Stability against breakup of charges (−1, −2, +2, +2, −1) of masses (3, 1.5, 1, 1, 1)

Five point charges move in continuous three-dimensional space, with H = Σ pᵢ²/2mᵢ + Σᵢ<ⱼ qᵢqⱼ/rᵢⱼ and ħ = 1. Particles 1 to 5 have charges −1, −2, +2, +2, −1 and masses 3, 1.5, 1, 1, 1. E is the bottom of the spectrum, at zero total momentum, with identical particles symmetric in space. Labels such as 13 name groups of particles. Is there a bound state, and by how much?

All bounds are rounded outwards (lower ones down, upper ones up), with T rounded up. Percentages come from the printed numbers and, except the first trial function's, are rounded down.

By the HVZ theorem the continuum starts at the lowest breakup into two fragments. A trial energy proves binding only against lower bounds on those. A fragment with no attraction counts as 0, and a pair with attraction −g/r and ν = 1/mᵢ + 1/mⱼ has −g²/(2ν). Triples are bounded below by a verified local energy (Barta) or by their pairs, and quadruples by a splitting into triples. Upper bounds come from Gaussians or from their own breakups. Rounded outwards:
13, 14: g = 2, ν = 4/3, energy −1.5
23, 24: g = 4, ν = 5/3, energy −4.8
35, 45: g = 2, ν = 2, energy −1
123, 124: [−4.8062, −4.8000], not shown to be below its pair 23
134: [−1.5025, −1.5000], not shown to be below its pair 13
135, 145: [−1.9185, −1.9141], at least 27% below its pair 13
234: [−5.0494, −5.0187], at least 4.5% below its pair 23
235, 245: [−4.8067, −4.8000], not shown to be below its pair 23
345: [−1.0015, −1.0000], not shown to be below its pair 35
1234: [−7.4491, −6.6582]
1235, 1245: [−4.8095, −4.8000]
1345: [−2.7722, −2.5000]
2345: [−6.6537, −6.0914]

The breakups, up to symmetry, are:
fragments | their charges | energy
135 + 24 | 0, 0 | [−6.7185, −6.7141]
1234 + 5 | +1, −1 | [−7.4491, −6.6582]
235 + 14 | −1, +1 | [−6.3067, −6.3000]
2345 + 1 | +1, −1 | [−6.6537, −6.0914]
123 + 45 | −1, +1 | [−5.8062, −5.8000]
234 + 15 | +2, −2 | [−5.0494, −5.0187]
1235 + 4 | −2, +2 | [−4.8095, −4.8000]
1345 + 2 | +2, −2 | [−2.7722, −2.5000]
134 + 25 | +3, −3 | [−1.5025, −1.5000]
345 + 12 | +3, −3 | [−1.0015, −1.0000]
125 + 34 | −4, +4 | 0
The threshold is in [−7.4491, −6.7141]. If the lowest breakup has oppositely charged fragments, their 1/r tail binds them. So it's enough to get below the breakups whose fragments aren't oppositely charged, which lie at or above −6.7185 (135 + 24).

A first trial function is exp(−Σ aᵢⱼrᵢⱼ²), with a₁₃ = a₁₄ = 0.25, a₂₃ = a₂₄ = 0.71, a₃₅ = a₄₅ = 0.060 and the rest zero. Its kinetic energy is (3/2)Σaν ≈ (3/2)(2 × 0.25 × 4/3 + 2 × 0.71 × 5/3 + 2 × 0.060 × 2) ≈ 4.91. Each ⟨1/r⟩ is √(8/(πΩ)), where Ω is the pair's resistance in a network of conductances aᵢⱼ: Ω₁₂ = 2.704, Ω₁₃ = Ω₁₄ = 2.490, Ω₁₅ = 10.33, Ω₂₃ = Ω₂₄ = 1.194, Ω₂₅ = 9.038, Ω₃₄ = 1.961, Ω₃₅ = Ω₄₅ = 8.824. The potential energy is 2 × 0.9704 − 4 × 1.011 + 0.4965 − 8 × 1.460 + 2 × 0.5308 + 4 × 1.140 − 4 × 0.5372 ≈ −9.81. The total, about −4.90, is 34% short of −7.4491.

Sums of such Gaussians, symmetrized and with every aᵢⱼ locally optimized as a random search adds terms, under a growing cap on their widths, give in ball arithmetic the upper bounds U. Margins are relative, and rounded down.
Gaussians | U | margin below −7.4491 | below −6.7141 (no proof) | seconds
1 | −5.82 | −21.9% | −13.4% | 0.02
4 | −6.68 | −10.4% | −0.508% | 0.1
12 | −6.96 | −6.57% | 3.66% | 0.5
35 | −7.0650 | −5.16% | 5.22% | 1.5
100 | −7.0899 | −4.83% | 5.59% | 4.8
300 | −7.0948 | −4.76% | 5.67% | 29

U first passes −6.7185 with 12 Gaussians, so the system is bound. But U doesn't get below −7.4491, so no least binding energy is proved. A separate splitting of H into triples gives E ≥ −8.700, so the binding energy is at most 1.99.

In the last trial state (⟨1/r⟩ is rounded so as to raise the energy, and ⟨r⟩ is uncertified):
pairs | qᵢqⱼ | ⟨1/r⟩ | ⟨r⟩ | ⟨r⟩ of the pair alone
12 | +2 | 0.98749 | 1.31 | –
13, 14 | −2 | 1.2215 | 1.20 | 1.00
15 | +1 | 0.64265 | 2.05 | –
23, 24 | −4 | 1.7503 | 0.955 | 0.625
25 | +2 | 0.65290 | 2.05 | –
34 | +4 | 0.92684 | 1.39 | –
35, 45 | −2 | 0.73286 | 1.98 | 1.50
Its potential energy is thus V ≤ −14.189, and its kinetic energy is found to be T ≤ 1.2433/m₁ + 3.1414/m₂ + 2.1161/m₃ + 2.1161/m₄ + 0.35407/m₅. For other masses the same state, best dilated, gives E ≤ −V²/(4T). That proves binding if it's below each breakup whose fragments don't have opposite charges, since a 1/r tail binds any that do. For a fragment of three or more, lighter particles keep the lower bound, and ones f times as heavy at worst multiply it by f. For example:
change | T | E ≤ | those breakups ≥ | verdict
m₁ × 0.8 | 7.1986 | −6.991 | −6.719 (135 + 24) | bound
m₁ × 1.25 | 7.0121 | −7.177 | −7.199 (135 + 24) | undecided
m₂ × 0.8 | 7.6186 | −6.606 | −6.283 (135 + 24) | bound
m₂ × 1.25 | 6.6762 | −7.539 | −7.136 (135 + 24) | bound
m₃ × 0.8 | 7.6240 | −6.601 | −6.719 (135 + 24) | undecided
m₃ × 1.25 | 6.6718 | −7.543 | −7.374 (145 + 23) | bound
m₅ × 0.8 | 7.1835 | −7.006 | −6.719 (135 + 24) | bound
m₅ × 1.25 | 7.0242 | −7.165 | −7.199 (135 + 24) | undecided
m₃ and m₄ × 0.8 | 8.1531 | −6.173 | −6.093 (135 + 24) | bound
m₃ and m₄ × 1.25 | 6.2486 | −8.054 | −7.853 (135 + 24) | bound